⁶⁶As in the f7/2–p3/2–p1/2–f5/2 shell model with pairing and quadrupole forces

⁶⁶As is modelled as 13 protons and 13 neutrons outside an inert ⁴⁰Ca core, in the finite basis of the orbits 0f7/2, 1p3/2, 1p1/2 and 0f5/2 at ε = 0, 2.1, 4 and 6.5 MeV. They interact only through isovector pairing of time-reversed states, with G = 0.3 MeV (so that a J = 0 pair in one orbit gains (j + ½)G), and the force −0.12 MeV·(r₁r₂/b²)² P₂(cos θ₁₂) between distinct nucleons, for oscillator orbitals of length b. Bound the ground-state energy E, the lowest of 4.2×10⁸ levels.

Bounds are rounded outwards (lower ones down, upper ones up). Gaps come from the printed numbers, and each set of other percentages is rounded to sum to 100%, counting any unlisted rest.

Some diagonal elements of the interaction V, in MeV:
p1/2–p1/2, J = 0, 1: −0.30, 0
p1/2–f5/2, J = 2, 3: 0.07, −0.34 (T = 0) and −0.07, 0.34 (T = 1)
f5/2–f5/2, J = 0…5: −1.46, −0.36, −0.06, 0.23, 0.28, −0.20
Between J = 0 pairs in f7/2, p3/2, p1/2, f5/2, V ≈ [−1.78, −1.46, −0.60, −1.12; −1.46, −1.09, −1.11, −0.85; −0.60, −1.11, −0.30, −1.10; −1.12, −0.85, −1.10, −1.46].

Average over all determinants of protons (f7/2)⁸ (p3/2)⁴ (p1/2)¹, neutrons (f7/2)⁸ (p3/2)⁴ (p1/2)¹. Pair counts times means of the unrounded V, isospin 0 then 1, are 36·(−0.0643) + 84·0.0398 for f7/2–f7/2, 32·(−0.1080) + 96·0.1080 for f7/2–p3/2, 10·(−0.0972) + 18·0.0620 for p3/2–p3/2, 4·(−0.2430) + 12·0.2430 for p3/2–p1/2 and 0.75·0 + 0.25·(−0.3000) for p1/2–p1/2, with a mean of 0 for the other 32 pairs. With Σε = 24.8, this centroid gives E ≤ 34.76.

H is the sum over 325 pairs of V + (ε₁ + ε₂)/25, whose lowest eigenvalues, with their (J, T), are at least −4.182 (0, 1), −1.283 (1, 0), −1.144 (3, 0), −1.093 (2, 1), −1.045 (2, 0), −0.978 (1, 0), −0.799 (5, 0) and −0.680 (4, 1). So E ≥ 325·(−4.182) ≥ −1359.15. By Yang's bound one pair state holds at most 26·16/(2·40) = 26/5 pairs, so filling the multiplets gives E ≥ (78/5)·(−4.182) + (78/5)·(−1.283) + (182/5)·(−1.144) + 78·(−1.093) + 26·(−1.045) + (78/5)·(−0.978) + (286/5)·(−0.799) + (403/5)·(−0.680) ≥ −355.09.

Minimizing ⟨H⟩ over two-body density matrices that obey necessary conditions gives a lower bound. Coupled to good angular momentum, the matrix has 195 entries. D, Q and G require ⟨O†O⟩ ≥ 0 for O = aa, a†a† and a†a, and T1 and T2 require ⟨O†O + OO†⟩ ≥ 0 for a†a†a† and a†a†a, in blocks labelled by the rank and isospin of O. Where a row's optimum clearly violates a block not yet imposed, one is named.
conditions | blocks, largest size | E ≥ | gap | violated eigenvalue | time
D | 14, 8 | −1358.89 | 61025% | G(1, 0): −21 | 80 ms
DQ | 28, 8 | −327.17 | 15774% | G(1, 0): −6.0 | 0.2 s
DG | 30, 13 | 1.66 | 1352% | Q(2, 1): −0.15 | 0.3 s
DQG | 44, 13 | 8.90 | 1034% | T2(5/2, 1/2): −0.26 | 0.3 s
+T1 | 63, 61 | 12.64 | 870% | T2(5/2, 1/2): −0.18 | 3 s
+T2 | 84, 183 | 22.10 | 455% | – | 45 s
From above, Hartree–Fock (1 s) gives 32.48. So 22.10 ≤ E ≤ 32.48 MeV, with the lower bound from the +T2 row, whose own certificate isn't printed. Gaps to that upper bound are shares of 2.28 MeV, the trial state's gain below the centroid, and include that state's own error.

In the trial state, the DQG certificate's squares make up its gap of 23.58 MeV (G 67%, Q 33%). Of its 16 G blocks, these matter most. Listed, from unrounded values, are the lowest eigenvalue at the DQ optimum, the MeV lost if the block is dropped, its squares' value in the trial state, and the main transitions in its leading square.
block | eigenvalue | loss | value | transitions
(1, 0) | −6.00 | 7.8 | 1.86 | 67% f7/2→f7/2, 15% p3/2→p3/2, 15% f5/2→f5/2
(3, 0) | −5.34 | 4.4 | 3.39 | 21% p3/2→f7/2, 21% p3/2→p3/2, 18% f7/2→f7/2
(0, 1) | 1.25 | 3.9 | 0.41 | 30% f7/2→f7/2, 28% f5/2→f5/2, 28% p3/2→p3/2
(2, 1) | −1.56 | 3.0 | 1.04 | 34% p3/2→f7/2, 17% f5/2→p1/2, 13% p1/2→p3/2
(4, 0) | −5.00 | 2.5 | 0.84 | 41% f5/2→p3/2, 31% p1/2→f7/2, 14% p3/2→f7/2
(1, 1) | −1.67 | 2.3 | 1.64 | 32% f5/2→f7/2, 15% f7/2→f7/2, 14% f5/2→f5/2
(2, 0) | −5.61 | 2.3 | 2.70 | 27% f5/2→f7/2, 16% p3/2→f7/2, 10% p1/2→p3/2
(3, 1) | −1.48 | 0.67 | 0.94 | 20% p3/2→p3/2, 19% p3/2→f7/2, 18% f7/2→f7/2

The orbits' occupations (uncertified), and the number of pairs in the fullest J = 0 isotriplet, with I the total spin:
optimum | f7/2 | p3/2 | p1/2 | f5/2 | pairs | ⟨I²⟩
DQ | 12.26 | 4.50 | 2.00 | 7.24 | 91.73 | −1382.3
DQG | 12.48 | 4.57 | 2.73 | 6.22 | 5.90 | 0.0
+T1 | 12.26 | 5.11 | 2.73 | 5.91 | 6.01 | 0.0
+T2 | 14.27 | 5.02 | 2.73 | 3.98 | 4.01 | 3.3
Hartree–Fock | 15.02 | 5.16 | 2.94 | 2.87 | 2.68 | 25.6

With ⟨H⟩ ≤ 32.48 added, the last rung proves that the lowest state has, on average, 10.41 to 16.00 nucleons in f7/2, 1.62 to 8.00 in p3/2, 0.00 to 4.00 in p1/2 and 0.02 to 8.22 in f5/2.